The lowest band of a two-dimensional electron in a stepped magnetic field

H = −∂²/∂x² + (−i∂/∂y − A(x))² + V(x) acts in the continuum plane. The field B = A′ is 1 for x < 0, 0 for 0 < x < 1.5, 1 for 1.5 < x < 3.5 and 1 for x > 3.5, and A(0) = 0. V is −0.5 for 0 < x < 1.5 and −0.5 for 1.5 < x < 3.5, and otherwise 0. Enclose E, the bottom of the spectrum.

Bounds are rounded outwards (lower ones down, upper ones up), and the least values of G and the parabolas' minima are rounded down. Gaps come from the printed numbers.

Here A = x, 0, x − 1.5 and x − 1.5 in turn. For ψ = e^(iky)f(x), the potential for f is (A − k)² + V, with lowest level E(k). The commutator of the two velocities gives H ≥ B + V ≥ −0.5. Keeping some kinetic energy, H ≥ −0.5775∂²/∂x² + 0.65B + V, a potential with steps 0.65, −0.5, 0.15 and 0.65 whose spectrum starts above −0.002.

From above, take f = 21 + 8x − 4x² on −1.5 < x < 3.5, and 0 elsewhere.
x | ∫f² | ∫f′² | ∫Af² | ∫A²f²
−1.5 to 0 | 1359/5 | 312 | −4563/40 | 10287/140
0 to 1.5 | 4329/5 | 24 | 0 | 0
1.5 to 3.5 | 7936/15 | 992/3 | 4672/15 | 28928/105
The best k is ⟨A⟩ ≈ 0.1184, with energy 0.4000 + 0.2094 − 0.0140 − 0.4185 (the last from V), so E ≤ 0.177.

At k = 0.1, for any continuous F, expanding ∫(f′ + Ff)² ≥ 0 bounds E(k) by the least of G = F′ − F² + (A − 0.1)² + V.
x | F | G | least
below −0.5 | −0.67 + 0.7x | 0.2611 + 0.738x + 0.51x² | −0.006
−0.5 to −0.25 | −0.68 + 0.68x | 0.2276 + 0.7248x + 0.5376x² | −0.001
−0.25 to 0 | −0.7 + 0.6x | 0.12 + 0.64x + 0.64x² | 0.000
0 to 0.25 | −0.7 + x | 0.02 + 1.4x − x² | 0.020
0.25 to 0.5 | −0.63 + 0.72x | −0.1669 + 0.9072x − 0.5184x² | 0.027
0.5 to 0.75 | −0.55 + 0.56x | −0.2325 + 0.616x − 0.3136x² | −0.003
0.75 to 1 | −0.52 + 0.52x | −0.2404 + 0.5408x − 0.2704x² | 0.013
1 to 1.25 | −0.52 + 0.52x | −0.2404 + 0.5408x − 0.2704x² | 0.013
1.25 to 1.5 | −0.57 + 0.56x | −0.2549 + 0.6384x − 0.3136x² | −0.003
1.5 to 1.75 | −0.75 + 0.68x | 2.1775 − 2.18x + 0.5376x² | 0.008
1.75 to 2 | −0.82 + 0.72x | 2.1076 − 2.0192x + 0.4816x² | −0.005
2 to 2.25 | −0.82 + 0.72x | 2.1076 − 2.0192x + 0.4816x² | −0.009
2.25 to 2.5 | −0.82 + 0.72x | 2.1076 − 2.0192x + 0.4816x² | 0.002
2.5 to 2.75 | −0.72 + 0.68x | 2.2216 − 2.2208x + 0.5376x² | 0.029
2.75 to 3 | −0.28 + 0.52x | 2.5016 − 2.9088x + 0.7296x² | 0.020
3 to 3.25 | 0.68 + 0.2x | 1.7976 − 3.472x + 0.96x² | 0.021
3.25 to 3.5 | 2.76 − 0.44x | −5.9976 − 0.7712x + 0.8064x² | 0.013
above 3.5 | −2.28 + x | −1.6384 + 1.36x | 3.121
So E(0.1) ≥ −0.009, against an uncertified estimate of 0.059. That is weaker than the commutator bound.

Outside −2.5 ≤ k ≤ 4.5, |A − k| ≥ 2.5 for 0 ≤ x ≤ 3.5. Any zero of A − k then has 2.5 magnetic lengths of uniform field on each side. Cut out with Neumann ends, that oscillator starts above 0.98|B|, and the potential is higher everywhere else, so E(k) ≥ 0.98. In between, E(k) − k² is a minimum of functions linear in k, so it's concave and lies above its chords. Fine step potentials bound E(k) at each node:
k | E(k) ≥ | parabola below E back to the last node (rounded) | its minimum
−2.5 | 0.999 | – | –
−1.5 | 0.955 | k² + 3.9560k + 4.6390 | 0.726 at −1.98
−0.7 | 0.460 | k² + 1.5813k + 1.0769 | 0.451 at −0.79
0 | 0.065 | k² + 0.1357k + 0.0650 | 0.060 at −0.07
0.1 | 0.059 | k² − 0.1600k + 0.0650 | 0.058 at 0.08
0.2 | 0.065 | k² − 0.2400k + 0.0730 | 0.058 at 0.12
0.4 | 0.112 | k² − 0.3650k + 0.0980 | 0.065 at 0.2
1 | 0.391 | k² − 0.9350k + 0.3260 | 0.107 at 0.47
1.7 | 0.634 | k² − 2.3529k + 1.7439 | 0.359 at 1.18
2.7 | 0.908 | k² − 4.1260k + 4.7582 | 0.502 at 2.06
4.5 | 0.999 | k² − 7.14944k + 12.92150 | 0.142 at 3.57
The weakest stretch, 0 to 0.1, gives E ≥ 0.058.

Finite elements at k = 0.1 give E ≤ 0.059052. Adding nodes where the bound is weakest, with each E(k) bounded to five places:
nodes | weakest k | lower | gap/max abs(B) | seconds
2 | 1.00 | −12 | 12 | 1
4 | 2.66 | −2.4 | 2.5 | 2
7 | 1.70 | −0.10 | 0.16 | 2
11 | 0.12 | 0.05867 | 3.8e-4 | 3
13 | 0.10 | 0.059005 | 4.7e-5 | 4
With 13 nodes, the parabolas stay above the unrounded upper bound outside [0.08, 0.12], so any minimizing k lies there.

At k = 0.1, ⟨x⟩ ≈ 1.01, ⟨(A − k)²⟩ ≈ 0.155 and E″ ≈ 1.3, and the regions hold 0.1228, 0.5878, 0.2884 and 0.0010 of the state (uncertified). The band dips at least 0.940 below the bulk Landau level 1.